The monomer–dimer gas on a three-dimensional net with coordination 2, 3 and 6

The infinite net has sites A, B, C and D in each cell (r₁,r₂,r₃). The bonds are A–B, A–B(−1,0,0), B–C, B–C(0,0,−1), B–D, B–D(0,0,−1), C–D(0,−1,0) and their translates, where a bare letter means cell 0. Dimers cover bonds, no two sharing a site, with activity z = 2. Bound the pressure p = lim (ln Z)/N per site.

Bounds are rounded outwards (lower ones down, upper ones up), and the gaps between them come from the printed numbers.

By Heilmann–Lieb the matching polynomial's roots are real, with squares x ≤ 4(6 − 1) = 20. So p is the mean of g(x) = ½ ln(1 + 2x), whose derivatives alternate in sign. By Godsil, ⟨xᵏ⟩ counts closed walks of length 2k on the tree of self-avoiding paths.

From A, the paths of 1, 2, … steps number 2, 10, 18, 66, 154, and the closed walks of 2, 4, … steps 2, 2² + 2×5 = 14, 2³ + 2×2×10 + 2×5² + 18 = 116, then 1038 and 9756.
From B, the paths of 1, 2, … steps number 6, 10, 38, 86, 234, and the closed walks of 2, 4, … steps 6, 6² + 2×1 + 4×2 = 46, 6³ + 2×6×10 + 2×1² + 4×2² + 38 = 392, then 3566 and 33864.
From C or D, the paths of 1, 2, … steps number 3, 12, 26, 76, 196, and the closed walks of 2, 4, … steps 3, 3² + 2×5 + 2 = 21, 3³ + 2×3×12 + 2×5² + 2² + 26 = 179, then 1641 and 15687.
With one ring of 4 bonds per cell, the mean first departs from that on the tree of all non-reversing paths at k = 4: 3947/2 − 8×1/4 = 3943/2.

For k = 0, 1, …, the moments mₖ = ⟨xᵏ⟩ begin 1, 7/2, 51/2, 433/2, 3943/2, 37497/2, 367347/2, 3677513/2. The means of (20 − x)xᵏ begin 33/2, 89/2, 587/2, 4717/2, 41363/2, 382593/2.

A Gauss, Radau or Lobatto rule replaces the spectrum by a few weighted nodes with the same moments up to order K, fixing none, one or both ends of x's range as nodes. The others are the roots of a polynomial that is orthogonal under the weight which vanishes at those ends. The rule integrates a Hermite interpolant of g, whose remainder has one sign, so rules with a node at 0 give lower bounds and the others upper bounds.
K = 1: Lobatto gives (33/40) g(0) + (7/40) g(20), so p ≥ 0.324.
   Gauss gives g(7/2), so p ≤ 1.040.
K = 2: Radau gives (53/102) g(0) + (49/102) g(51/7), so p ≥ 0.659.
   Radau gives 0.9536 g(89/33) + (53/1142) g(20) ≈ 0.885 + 0.086, so p ≤ 0.971.
K = 3: Lobatto gives 0.4876 g(0) + 0.50334 g(587/89) + (43/4772) g(20) ≈ 0 + 0.6676 + 0.0167, so p ≥ 0.684.
   Gauss, from the roots of 53x² − 509x + 430, gives 0.6684 g(0.9360) + 0.3316 g(8.668) ≈ 0.353 + 0.482, so p ≤ 0.835.
K = 4: Radau, from the roots of 215x² − 2759x + 6802, gives 0.3864 g(0) + 0.37764 g(3.3290) + 0.2360 g(9.504) ≈ 0 + 0.3844 + 0.3535, so p ≥ 0.737.
   Radau, from the roots of 5725x² − 51709x + 37622, gives 0.6399 g(0.7981) + 0.35811 g(8.2340) + 0.002032 g(20) ≈ 0.3052 + 0.5122 + 0.0038, so p ≤ 0.822.
K = 5: Lobatto, from the roots of 18811x² − 228107x + 507498, gives 0.36887 g(0) + 0.36858 g(2.935) + 0.26209 g(9.191) + 0.00046251 g(20) ≈ 0 + 0.355 + 0.388 + 0.001, so p ≥ 0.744.
   Gauss, from the roots of 657x³ − 10409x² + 39782x − 16048, gives 0.5389 g(0.4563) + 0.2922 g(5.314) + 0.1689 g(10.07) ≈ 0.175 + 0.358 + 0.258, so p ≤ 0.791.
K = 6: Radau, from the roots of 32096x³ − 586417x² + 2943265x − 3248926, gives 0.2931 g(0) + 0.31828 g(1.533) + 0.25435 g(6.371) + 0.13425 g(10.37) ≈ 0 + 0.223 + 0.333 + 0.207, so p ≥ 0.763.
   Radau, from the roots of 3743984x³ − 57242133x² + 207963365x − 77817574, gives 0.52630 g(0.42181) + 0.28676 g(4.9874) + 0.18685 g(9.8799) + 8.5516×10⁻⁵ g(20) ≈ 0.161 + 0.343 + 0.283 + 0.0002, so p ≤ 0.788.

Gaps are relative to the last row's midpoint, p ≈ 0.776, and some odd K are skipped.
K | p ≥ | p ≤ | gap/p
6 | 0.763 | 0.788 | 3.2%
7 | 0.765 | 0.782 | 2.2%
8 | 0.7722 | 0.7805 | 1.1%
10 | 0.7745 | 0.7777 | 0.41%
12 | 0.7751 | 0.7764 | 0.17%
14 | 0.77543 | 0.77585 | 0.054%
These rules and 14 exact moments took 0.7 s. The Mayer series begins 7/2 − 51/2 + 866/3 − 3943 ≈ −3676, with growing terms. Over a range of z, K = 8 gives:
z | p ≥ | p ≤
1/2 | 0.39542 | 0.39564
1 | 0.5678 | 0.5696
2 | 0.7722 | 0.7805
4 | 1.002 | 1.028
8 | 1.249 | 1.309
20 | 1.593 | 1.718

The covered share of the sites is ρ = ⟨zx/(1 + zx)⟩. Its derivatives in x alternate too, and the rules without the top node are Padé approximants. These are the first few.
ρ ≤ 7z/(2 + 7z) = 0.8750
ρ ≥ 49z/(14 + 102z) ≥ 0.4495
ρ ≤ (371z + 860z²)/(106 + 1018z + 860z²) ≤ 0.7492
ρ ≥ (1505z + 8348z²)/(430 + 5518z + 13604z²) ≥ 0.5525
ρ ≤ (4599z + 39356z² + 32096z³)/(1314 + 20818z + 79564z² + 32096z³) ≤ 0.6852
K = 14 gives 0.6424 ≤ ρ ≤ 0.6451. The Bethe approximation, which ignores rings, gives p ≈ 0.77554, and that is not excluded by the bounds.